Blume–Emery–Griffiths model on the close-packed bilayer, with J₁, J₁′, J₂, K₁ and D

The infinite close-packed bilayer consists of the integer points (x, y, z) with z = 0 or 1 and x − y ≡ z mod 3, with metric R² = x² + xy + y² + 2z². Each site has a spin S = 0 or ±1, and H = Σ J SᵢSⱼ + Σ K Sᵢ²Sⱼ² + Σ D Sᵢ², counting each pair once, with couplings labelled by symmetry class.

class | R² | example | pairs per site
1 | 3 | (0,0,0) to (1,1,0), Δz = 0 | 3
1′ | 3 | (0,0,0) to (1,0,1), Δz = ±1 | 3/2
2 | 6 | (0,0,0) to (0,2,1) | 3/2

Bound the ground-state energy per site, E₀, for (J₁, J₁′, J₂, K₁, D) = (4, 1, 1, −1, 4), (4, −3, −1, 1, −1), (4, −1, 1, 2, 1) and (5, 4, 1, −1, 3).

With spatial averages Q = ⟨S²⟩, C = ⟨SᵢSⱼ⟩ and X = ⟨Sᵢ²Sⱼ²⟩, the energy per site is E = 3J₁C₁ + (3/2)J₁′C₁′ + (3/2)J₂C₂ + 3K₁X₁ + DQ. An inequality that holds in every state of a small cluster can be averaged over all the cluster's symmetry images. That makes it a linear constraint on these moments in any configuration, periodic or not. Below, a, b, c, … are the values on a cluster's sites, in order, and brackets give the classes of their pairs. Each step adds a constraint that the last optimum violates, and minimizes E again. The steps were picked from a wider search, with the final certificate known.

For (4, 1, 1, −1, 4), E = 4Q + 12C₁ + (3/2)C₁′ + (3/2)C₂ − 3X₁. Term by term, E ≥ −18 at the moments (Q, C₁, C₁′, C₂, X₁) = (0, −1, −1, −1, 1).
On the pair a (0,0,0), b (1,1,0) [in class 1], a² + b² − 2a²b² ≥ 0 in all 3² states, so L₁ = Q − X₁ ≥ 0. It was −1 at the last optimum; now linear programming gives E ≥ −15 at (0, −1, −1, −1, 0).
On the sites of L₁, ab + a²b² ≥ 0 in all 3² states, so L₂ = C₁ + X₁ ≥ 0. It was −1; now E ≥ −14 at (1, −1, −1, −1, 1).
On the equilateral triangle a (0,0,0), b (1,1,0), c (−1,2,0) [all pairs in class 1], 2a² + 2b² + 2c² + 3ab + 3ac + 3bc − a²b² − a²c² − b²c² ≥ 0 in all 3³ states, so L₃ = 2Q + 3C₁ − X₁ ≥ 0. It was −2; now E ≥ −13/2 at (1, −1/2, −1, −1, 1/2).
On the sites of L₁, −a² − b² + a²b² ≥ −1 in all 3² states, so L₄ = 1 − 2Q + X₁ ≥ 0. It was −1/2; now E ≥ −6 at (1, −1/3, −1, −1, 1).
On (0,0,0), (1,1,0), (0,2,1) [ab in class 1; bc in 1′; ac in 2], a² + b² + ab + ac + bc − a²b² ≥ 0 in all 3³ states, so L₅ = 2Q + C₁ + C₁′ + C₂ − X₁ ≥ 0. It was −4/3; now E ≥ −4 at (1, −1/3, −1, 1/3, 1).
The certificate is E + 4 = (7/2)L₃ + 2L₄ + (3/2)L₅ + 2(1 − Q), in which no term is negative. From above, a search of periodic cells suggests S = −1 where x + y + z ≡ 0 mod 2; otherwise S = +1 (4-site cell). Per cell SᵢSⱼ sums to −4 over 12, 2 over 6 and −6 over 6 pairs, and the moments are (1, −1/3, 1/3, −1, 1), so E₀ = −4.
Relative to the ordering energy (a uniformly random configuration’s energy minus this one’s), 4/3 + 4 = 16/3, the gap went 263%, 206%, 188%, 47%, 38%, 0, and dropping one constraint reopens it to 131% (L₃), 19% (L₄) or 38% (L₅). The simpler choice of S = 0 everywhere has moments (0, 0, 0, 0, 0), so the certificate's nonzero terms are L₄ = 1 and 1 − Q = 1, and it lies 2·1 + 2·1 = 4 above the lower bound.

For (4, −3, −1, 1, −1), E = −Q + 12C₁ − (9/2)C₁′ − (3/2)C₂ + 3X₁. With L₁ to L₅, E ≥ −29/3 at (2/3, −1/3, 1, 1, 1/3).
On (0,0,0), (1,1,0), (1,0,1) [ab in 1; ac, bc in 1′], the integer N = a+b−2c has ⟨N⟩ = 0 and ⟨N²⟩ = 6Q + 2C₁ − 8C₁′, so N(N−1) ≥ 0 gives L₆ = 3Q + C₁ − 4C₁′ ≥ 0. It was −7/3; now E ≥ −169/24 at (2/3, −1/3, 5/12, 1, 1/3).
On the sites of L₅, (a+b−2c)(a+b−2c−1) ≥ 0 gives L₇ = 3Q + C₁ − 2C₁′ − 2C₂ ≥ 0. It was −7/6; now E ≥ −37/6 at (2/3, −1/3, 5/12, 5/12, 1/3).
On the regular tetrahedron a (2,−1,0), b (0,0,0), c (1,1,0), d (1,0,1) [ab, ac, bc in 1; ad, bd, cd in 1′], a² + b² + c² + 2ab + 2ac − ad + 2bc − bd − cd ≥ 0 in all 3⁴ states, so L₈ = Q + 2C₁ − C₁′ ≥ 0. It was −5/12; now E ≥ −5 at (1, −1/3, 1/3, 1, 1).
On the regular octahedron a (0,0,0), b (1,1,0), c (−1,2,0), d (1,0,1), e (−1,1,1), f (0,2,1) [ab, ac, bc, de, df, ef in 1; ad, ae, bd, bf, ce, cf in 1′; af, be, cd in 2], N = d+e+f−a−b−c has ⟨N⟩ = 0 and ⟨N²⟩ = 6Q + 12C₁ − 12C₁′ − 6C₂, so N(N−1) ≥ 0 gives L₉ = Q + 2C₁ − 2C₁′ − C₂ ≥ 0. It was −4/3; now E ≥ −11/3 at (2/3, −1/3, 0, 0, 1/3).
The certificate is E + 11/3 = L₂ + (5/3)L₃ + (11/3)L₄ + (3/2)L₈ + (3/2)L₉. Take S = −1 where x ≡ 0 mod 3; S = +1 for 2; otherwise S = 0 (6-site cell). Per cell SᵢSⱼ sums to −6 over 18, 0 over 9 and 0 over 9 pairs, which matches the optimum, so E₀ = −11/3.
Relative to the ordering energy, 2/3 + 11/3 = 13/3, the gap went 138%, 78%, 58%, 31%, 0, and dropping one constraint reopens it to 7.7% (L₂), 77% (L₃), 42% (L₄), 14% (L₈) or 31% (L₉). For general couplings the multipliers are (3J₁′ − 3J₂ + 12K₁ + 2D)/4 on L₂, (12J₁ + 9J₁′ − 9J₂ − 12K₁ − 2D)/12 on L₃, (3J₁ − 3K₁ − 2D)/3 on L₄, (6J₂ − 3J₁′)/2 on L₈ and −3J₂/2 on L₉. Varying K₁ alone, the proof holds for 2/3 ≤ K₁ ≤ 8/3.

For (4, −1, 1, 2, 1), E = Q + 12C₁ − (3/2)C₁′ + (3/2)C₂ + 6X₁. With L₁ to L₉, E ≥ −12/5 at (3/5, −1/5, 1/5, −1, 1/5).
On the regular octahedron a (0,0,0), b (1,1,0), c (−1,2,0), d (1,0,1), e (−1,1,1), f (0,2,1), add these lines, whose means follow the arrows:
  a² + b² + c² + d² + e² + f² → 6Q
  2(ab + ac + bc + de + df + ef) → 12C₁
  2(ad + ae + bd + bf + ce + cf) → 12C₁′
  2(af + be + cd) → 6C₂
Over 3⁶ states the least sum is 0, so L₁₀ = Q + 2C₁ + 2C₁′ + C₂ ≥ 0. It was −2/5; now E ≥ −19/9 at (5/9, −1/9, 1/3, −1, 1/9).
On (0,0,0), (0,2,1) [in class 2], a² + b² + 2ab ≥ 0 in all 3² states, so L₁₁ = Q + C₂ ≥ 0. It was −4/9; now E ≥ −9/5 at (3/5, −1/5, 1/5, −3/5, 1/5).
On the sites of L₃, −a² − b² − c² + a²b² + a²c² + b²c² ≥ −1 in all 3³ states, so L₁₂ = 1 − 3Q + 3X₁ ≥ 0. It was −1/5; now E ≥ −3/2 at (1/2, −1/6, 1/6, −1/2, 1/6).
The certificate is E + 3/2 = (3/2)L₂ + 4L₈ + (5/4)L₁₀ + (1/4)L₁₁ + (3/2)L₁₂. Take S = −1 at (0,0,0), (2,1,1); S = +1 at (0,3,0), (0,2,1); otherwise S = 0, with periods (2,2,0), (−2,4,0) (8-site cell). Per cell SᵢSⱼ sums to −4 over 24, 2 over 12 and −6 over 12 pairs, which matches the optimum, so E₀ = −3/2.
Relative to the ordering energy, 10/3 + 3/2 = 29/6, the gap went 19%, 13%, 6.2%, 0, and dropping one constraint reopens it to 3.4% (L₂), 28% (L₈), 17% (L₁₀), 2.3% (L₁₁) or 6.2% (L₁₂). As Q = 1/2 + (3/2)L₂ − (1/2)L₈ − (1/4)L₁₀ + (1/4)L₁₁ − (1/2)L₁₂, any configuration within ε of E₀ has 1/2 − (1/3)ε ≤ Q ≤ 1/2 + ε.

For (5, 4, 1, −1, 3), E = 3Q + 15C₁ + 6C₁′ + (3/2)C₂ − 3X₁. With L₁ to L₁₂, E ≥ −15/2 at (1, −1/3, −2/3, 1, 1).
On the sites of L₆, a² + b² + ab + ac + bc − a²b² ≥ 0 in all 3³ states, so L₁₃ = 2Q + C₁ + 2C₁′ − X₁ ≥ 0. It was −2/3; now E ≥ −13/2 at (1, −1/3, −1/3, 1/3, 1).
The certificate is E + 13/2 = (7/2)L₃ + 2L₄ + (3/2)L₁₀ + (3/2)L₁₃ + (9/2)(1 − Q). Take S = −1 where y + 2z ≡ 0, 1 mod 4; otherwise S = +1 (8-site cell). Per cell SᵢSⱼ sums to −8 over 24, −4 over 12 and 4 over 12 pairs, which matches the optimum, so E₀ = −13/2.
Relative to the ordering energy, 2/3 + 13/2 = 43/6, the gap went 14%, 0, and dropping one constraint reopens it to 24% (L₃), 9.3% (L₄), 14% (L₁₀) or 14% (L₁₃). For general couplings the multipliers are (4J₁ − J₁′ − 2J₂)/4 on L₃, (2J₁ + J₁′ − 4J₂ + 6K₁)/2 on L₄, 3J₂/2 on L₁₀, (3J₁′ − 6J₂)/4 on L₁₃ and (3J₂ − 12K₁ − 2D)/2 on (1 − Q). Varying J₁′ alone, the proof holds for 2 ≤ J₁′ ≤ 18. Below 2 the structure is beaten by S = −1 where x + y + z ≡ 0 mod 2; otherwise S = +1 (4-site cell), with moments (1, −1/3, 1/3, −1, 1). Above 18 it is beaten by S = −1 where z ≡ 0 mod 2; otherwise S = +1 (2-site cell), with moments (1, 1, −1, −1, 1).

The searches whose results were kept took 0.4 s.